Casimir bounds for Mn₁₀ as a polyhedron of 12 triangles and 2 quadrilaterals

Sites 1, 5, 6, 9 are Mn³⁺ (s = 2); sites 2, 3, 4, 7, 8, 10 are Mn⁴⁺ (s = 3/2). H = Σ J Sᵢ·Sⱼ over 22 bonds (model values, cm⁻¹):
J = 60 on 1–2, 1–7, 3–6, 3–9, 4–5, 5–10, 6–8, 8–9
J = 30 on 2–3, 3–4, 7–8, 8–10
J = 20 on 2–6, 2–9, 4–6, 4–9, 6–7, 6–10, 7–9, 9–10
J = 6 on 1–9, 5–6
Bound E₀, the lowest of its 2,560,000 energies, by splitting H into solvable pieces.

Bounds are rounded outwards (lower ones down, upper ones up). Gaps, the slack and its shares come from the printed numbers.

If H is a sum of pieces, E₀ is at least the sum of their lowest eigenvalues. S(A) sums the spins on the sites A, so S(A)² = Σ s(s+1) + 2Σ Sᵢ·Sⱼ. Two such spins of sizes a and b, coupled to c (written a ⊗ b → c), have S(A)·S(B) = [c(c+1) − a(a+1) − b(b+1)]/2. Images are under the 4 symmetries generated by (1 5)(2 4)(6 9)(7 10) and (2 7)(3 8)(4 10).

Minimizing each bond, E₀ ≥ −8×60×(3/2)×(2 + 1) − 2×6×2×(2 + 1) − 4×30×(3/2)×(3/2 + 1) − 8×20×(3/2)×(2 + 1) = −3402. That would need S₆·S(2,3,4,5,7,8,10) = −6×4.5 − 6 = −33, below its minimum −24.

A star is a site with some of its neighbours. A linear program shares the couplings among stars:
  6 S₆·S(2,3,4,5,7,8,10) ≥ −6×2×(11 + 1) = −144; likewise S₉·S(1,2,3,4,7,8,10)
  14 S₆·S(2,3,4,7,8,10) ≥ −14×2×(9 + 1) = −280; likewise S₉·S(2,3,4,7,8,10)
  30 S₃·S(2,4,6,9) ≥ −30×(3/2)×(7 + 1) = −360; likewise S₈·S(6,7,9,10)
  60 S₁·S(2,7) ≥ −60×2×(3 + 1) = −480; likewise S₅·S(4,10)
  10 S₃·S(6,9) ≥ −10×(3/2)×(4 + 1) = −75; likewise S₈·S(6,9)
Pairs in several pieces get their full J: 14 + 6 = 20 on 2–6, 2–9; 30 + 14 + 10 + 6 = 60 on 3–6 (and pairs equivalent by symmetry). So E₀ ≥ −2×144 − 2×280 − 2×360 − 2×480 − 2×75 = −2678. No weights do better: ⟨Sᵢ·Sⱼ⟩ = −4 on 1–2, 1–7, 1–9, 4–5, 5–6, 5–10; −2.25 on 2–3, 3–4, 7–8, 8–10; −3 on 2–6, 4–9, 6–7, 9–10; −3.25 on 2–9, 4–6, 6–10, 7–9; −3.75 on 3–6, 3–9, 6–8, 8–9 obeys all such inequalities at this energy. But it makes S(1,2,9)² = 15.75 + 2×(−2×4 − 3.25) = −6.75, below its minimum 0.75.

Adding triangles:
  3.5 S₆·S(2,3,4,7,8,10) ≥ −3.5×2×(9 + 1) = −70; likewise S₉·S(2,3,4,7,8,10)
  57 S₁·S(2,7) ≥ −57×2×(3 + 1) = −456; likewise S₅·S(4,10)
  1.5 S(1,2,9)² ≥ 1.5×(1/2)×(3/2) = 1.125; likewise S(1,7,9)², S(4,5,6)² and S(5,6,10)²
  8.25 S(2,3,6)² ≥ 0; likewise S(3,4,9)², S(6,7,8)² and S(8,9,10)²
  6.75 S(2,3,9)² ≥ 0; likewise S(3,4,6)², S(6,8,10)² and S(7,8,9)²
  26.5 S₃·S(6,9) ≥ −26.5×(3/2)×(4 + 1) = −198.75; likewise S₈·S(6,9)
Pairs in several pieces get their full J: 57 + 3 = 60 on 1–2; 2×3 = 6 on 1–9; 16.5 + 13.5 = 30 on 2–3; 16.5 + 3.5 = 20 on 2–6; 13.5 + 3.5 + 3 = 20 on 2–9; 26.5 + 16.5 + 13.5 + 3.5 = 60 on 3–6 (and pairs equivalent by symmetry). Subtract the squares' s(s+1) terms, 72×6 + 126×3.75 = 904.5. So E₀ ≥ −2×70 − 2×456 + 4×1.125 − 2×198.75 − 904.5 = −2349.5. Bicliques such as S(6,9)·S(2,3,4,7,8,10) gain nothing.

S(A)², S(B)² and S(A)·S(B) commute, so mixed pieces are solvable too, bonded or not:
  −6 S₁·S(3,6,8,9) + 3 S(3,6,8,9)² is least at 2 ⊗ 2 → 4: −6×4 + 3×6 = −6 [2 images]
  15 S₂·S(1,3,6,9) + 3 S(1,3,6,9)² is least at 3/2 ⊗ 7/2 → 2: 15×(−6.75) + 3×15.75 = −54 [4 images]
  15 S₃·S(2,6,9) + 2.5 S(2,6,9)² is least at 3/2 ⊗ 9/2 → 3: 15×(−8.25) + 2.5×24.75 = −61.875 [4 images]
  45 S₁·S(2,7) ≥ −45×2×(3 + 1) = −360; likewise S₅·S(4,10)
  6 S₃·S(6,9) − 14 S(6,9)² is least at 3/2 ⊗ 4 → 5/2: 6×(−7.5) − 14×20 = −325 [2 images]
  −6 S₁·S₆ ≥ −6×2×2 = −24; likewise S₅·S₉
  −12 S₃·S₈ ≥ −12×(3/2)×(3/2) = −27
Pairs in several pieces get their full J: 45 + 15 = 60 on 1–2; 6 − 6 = 0 on 1–3; 2×6 − 2×6 = 0 on 1–6; 2×6 − 6 = 6 on 1–9; 2×15 = 30 on 2–3; 15 + 5 = 20 on 2–6, 2–9; 2×15 + 5×6 = 60 on 3–6; 2×6 − 12 = 0 on 3–8; 6×6 + 4×5 − 2×28 = 0 on 6–9 (and pairs equivalent by symmetry). Subtract the squares' s(s+1) terms, 12×6 + 34×3.75 = 199.5. So E₀ ≥ −2×6 − 4×54 − 4×61.875 − 2×360 − 2×325 − 2×24 − 27 − 199.5 = −2120.

Any state's mean energy bounds E₀ from above. A collinear state with 2, 3, 4, 7, 8, 10 down frustrates 1–9, 2–3, 3–4, 5–6, 7–8, 8–10 and gives −8×180 − 8×60 + 2×24 + 4×67.5 = −1602. In a coupled state Sᵢ acts as gᵢS(A) (projection theorem), with g = 1 at first. Joining A to B adds the energy K times the product S(A)·S(B), where K = Σ J gᵢgⱼ over the bonds between them:
  Align S(2,7) to 3: g = 1/2.
  Align S(3,8) to 3: g = 1/2.
  Align S(4,10) to 3: g = 1/2.
  Align S(6,9) to 4: g = 1/2.
  S₁ with S(2,7), 2 ⊗ 3 → 1: product (2 − 6 − 12)/2 = −8, K = 2×60×(1/2) = 60, energy −480; g scales by (6 − 8)/2 = −1 and 2.
  S(4,10) with S₅, 3 ⊗ 2 → 1: product (2 − 12 − 6)/2 = −8, K = 2×60×(1/2) = 60, energy −480; g scales by (12 − 8)/2 = 2 and −1.
  S(1,2,7) with S(4,5,10), 1 ⊗ 1 → 2: product (6 − 2 − 2)/2 = 1, K = 0, energy 0; g scales by 1/2 and 1/2.
  S(3,8) with S(6,9), 3 ⊗ 4 → 1: product (2 − 12 − 20)/2 = −15, K = 4×60×(1/2)×(1/2) = 60, energy −900; g scales by (12 − 15)/2 = −3/2 and 5/2.
  S(1,2,4,5,7,10) with S(3,6,8,9), 2 ⊗ 1 → 1: product (2 − 6 − 2)/2 = −3, K = 2×6×(−1/2)×(5/4) + 4×30×(−3/4)×(1/2) + 8×20×(1/2)×(5/4) = 47.5, energy −142.5.
So E₀ ≤ −2×480 − 900 − 142.5 = −2002.5, with S = 1.

method | certified E₀ | relative gap to −2012.3
22 bonds | ≥ −3402.0 | 69%
+ 314 stars | ≥ −2678.0 | 33%
+ 12 triangles | ≥ −2349.5 | 17%
+ 73 bicliques | ≥ −2349.5 | 17%
17 pieces as above | ≥ −2120.0 | 5.4%
best mixed pieces found (0.5 s) | ≥ −2045.3 | 1.6%
SDP, ⟨O†O⟩ ≥ 0 for O linear in the spins (16 moments, <0.1 s) | ≥ −2516.4 | 25%
SDP, O quadratic (308 moments, 0.3 s) | ≥ −2016.6 | 0.21%
collinear | ≤ −1602.0 | 20%
coupled | ≤ −2002.5 | 0.49%
matrix-product state (80 multiplets kept, S = 1, 2 s) | ≤ −2012.3 | 0

Uncertified ⟨Sᵢ·Sⱼ⟩, averaged over images, in the matrix-product state (coupled state in brackets): −3.99 (−4.00) on 1–2, 2.43 (1.88) on 1–9, 1.48 (1.13) on 2–3, −2.35 (−1.88) on 2–6, −2.28 (−1.88) on 2–9, −3.72 (−3.75) on 3–6. The last split's slack, −2012.3 + 2120 = 107.7, divides among its pieces by how far their means in that state (from unrounded correlations) exceed their minima:
piece | mean | minimum | share with images
15 S₂·S(1,3,6,9) + 3 S(1,3,6,9)² | −42.4 | −54 | 43%
15 S₃·S(2,6,9) + 2.5 S(2,6,9)² | −53.1 | −61.875 | 33%
−6 S₁·S₆ | −15.0 | −24 | 17%
−6 S₁·S(3,6,8,9) + 3 S(3,6,8,9)² | −3.8 | −6 | 4%
45 S₁·S(2,7) | −358.7 | −360 | 2%
6 S₃·S(6,9) − 14 S(6,9)² | −324.54 | −325 | 1%
−12 S₃·S₈ | −26.98 | −27 | <0.5%